Bounds on the spin states of a linear bridge between two e_g² ions

The cluster has five orbitals and six electrons, with model parameters in eV:
- ion A: orbitals z² and x²−y² at ε = −5.4, with z² raised by 0.5; U = 5, J = 0.8
- ligand L: orbital z at ε = −4; U = 4
- ion B: orbitals z² and x²−y² at ε = −5.4; U = 5, J = 0.8
Each atom has Σ εᵢnᵢ + U Σ nᵢ↑nᵢ↓, plus Kanamori's (U − 5J/2)nᵢnⱼ − 2J Sᵢ·Sⱼ + J(c†ᵢ↑c†ᵢ↓cⱼ↓cⱼ↑ + h.c.) for each pair of its orbitals. The hopping −t Σσ (c†ᵢσ cⱼσ + h.c.) has t = 1.2 for A(z²)–L(z) and B(z²)–L(z).

E(S) is this finite model's lowest energy with total spin S, measured from −19.9 eV, the rounded minimum without hopping. Which spin is lowest, and how much of the Hilbert space does a proof need?

Bounds are rounded outwards (lower ones down, upper ones up, after a tiny safety margin that can shift even round values). Unless stated otherwise, differences and percentages come from the printed numbers, and those marked ≤ are rounded up.

Write n(s) for an atom with n electrons and spin s. The atomic multiplets used below are
- A: 1(1/2) at −5.4; 2(1) at −7.7; 2(0) at −6.1; 3(1/2) at −4.2
- L: 0(0) at 0; 1(1/2) at −4; 2(0) at −4
- B: 1(1/2) at −5.4; 2(1) at −8.2; 2(0) at −6.6; 3(1/2) at −5.2

Sort the states of spin S into classes by the multiplet on each atom. If a state's parts have lengths xₖ, then ⟨H⟩ ≥ Σ fₖxₖ² − 2Σ τₖₗxₖxₗ, where fₖ is class k's atomic energy and τₖₗ, for l < k, is the norm of the hopping between two classes. So this comparison matrix's lowest eigenvalue bounds E(S) from below. H also conserves the parity of the electron count in each of {A(z²), L(z), B(z²)}, A(x²−y²) and B(x²−y²), so each parity sector can have its own matrix, and E(S) is at least the least of their bounds. Numerically a lowest state lies in (even, odd, odd) for S = 0, 1 and 2. There the matrix has nine classes for S = 0, 10 classes for S = 1 and three classes for S = 2.

class | A L B | f | τ to earlier rows, S = 0 | τ to earlier rows, S = 1 | τ to earlier rows, S = 2 | x² at the bound, S = 0 | true weight
1 | 2(1) 2(0) 2(1) | 0 | – | – | – | 0.778 | 0.778
2 | 2(0) 2(0) 2(1) | 1.6 | no such state | – | no such state | – | –
3 | 2(1) 2(0) 2(0) | 1.6 | no such state | – | no such state | – | –
4 | 2(1) 1(1/2) 3(1/2) | 3 | 1.20 to 1 | 1.20 to 1, 1.20 to 3 | 1.20 to 1 | 0.115 | 0.115
5 | 2(0) 2(0) 2(0) | 3.2 | – | no such state | no such state | 0.0003 | 0.0003
6 | 3(1/2) 1(1/2) 2(1) | 3.5 | 1.20 to 1 | 1.20 to 1, 1.20 to 2 | 1.20 to 1 | 0.086 | 0.086
7 | 2(0) 1(1/2) 3(1/2) | 4.6 | 1.20 to 5 | 1.20 to 2 | no such state | 0.0009 | 0.0009
8 | 3(1/2) 1(1/2) 2(0) | 5.1 | 1.20 to 5 | 1.20 to 3 | no such state | 0.0006 | 0.0006
9 | 1(1/2) 2(0) 3(1/2) | 5.3 | 1.47 to 4, 0.849 to 7 | 1.47 to 4, 0.849 to 7 | no such state | 0.007 | 0.007
10 | 3(1/2) 2(0) 1(1/2) | 6.3 | 1.47 to 6, 0.849 to 8 | 1.47 to 6, 0.849 to 8 | no such state | 0.004 | 0.004
11 | 3(1/2) 0(0) 3(1/2) | 10.5 | 1.47 to 4, 1.47 to 6, 0.849 to 7, 0.849 to 8 | 1.47 to 4, 1.47 to 6, 0.849 to 7, 0.849 to 8 | no such state | 0.008 | 0.008

With their entries unrounded, the matrices' lowest eigenvalues are at least −0.8602, −1.0192 and −0.7271. Next, keep all states below a cut in f. Alone they give an upper bound. Keeping their coupling to the rest, whose own block is replaced by floors from its comparison matrix, gives a lower bound. For S = 0 the cuts keep 1, 1, 27, 34 and 47 of 50 states. The last row is a verified diagonalization, and the others took 0.2 s in all.

method | E(0) | E(1) | E(2)
classes by charge alone | ≥ −1.630 | ≥ −1.635 | ≥ −0.765
classes by multiplet | ≥ −0.865 | ≥ −1.120 | ≥ −0.728
classes by multiplet and parity | ≥ −0.861 | ≥ −1.020 | ≥ −0.728
cut at 1 eV | [−0.861, 0.001] | [−1.020, 0.001] | [−0.728, 0.001]
cut at 3 eV | [−0.861, 0.001] | [−1.020, 0.001] | [−0.728, 0.001]
cut at 6 eV | [−0.861, −0.761] | [−0.822, −0.750] | [−0.728, −0.727]
cut at 10 eV | [−0.861, −0.783] | [−0.822, −0.765] | [−0.728, −0.727]
cut at 16 eV | [−0.861, −0.860] | [−0.822, −0.821] | [−0.728, −0.727]
all states | [−0.8602, −0.8601] | [−0.8216, −0.8215] | [−0.7271, −0.7270]

For S = 0 the multiplet bound in the sector shown is tight to 10⁻⁶ eV before rounding. The ground state is a singlet, and the triplet is 38.5 to 38.7 meV higher. Given its upper bound, the rows down to the cut at 6 eV already exclude the other spins shown. Comparing the bounds by multiplet and parity with each other would wrongly favour S = 1. Successive intervals from S = 0 are in the ratio 1 : 2.45, where a Heisenberg coupling gives 1 : 2 and pure double exchange gives equal ones.

With every hopping scaled, the bound by multiplet and parity and a numerical eigenvector give these brackets.

factor | E(0) | E(1) | E(2) | width/|E(0)|
0.25 | [−0.05561, −0.05560] | [−0.0566, −0.0553] | [−0.05479, −0.05478] | ≤0.02%
0.5 | [−0.22102, −0.22101] | [−0.236, −0.217] | [−0.20924, −0.20923] | ≤0.01%
1.5 | [−1.84541, −1.84540] | [−2.275, −1.754] | [−1.39815, −1.39814] | ≤0.01%
2 | [−3.07787, −3.07786] | [−3.776, −2.966] | [−2.14136, −2.14135] | ≤0.01%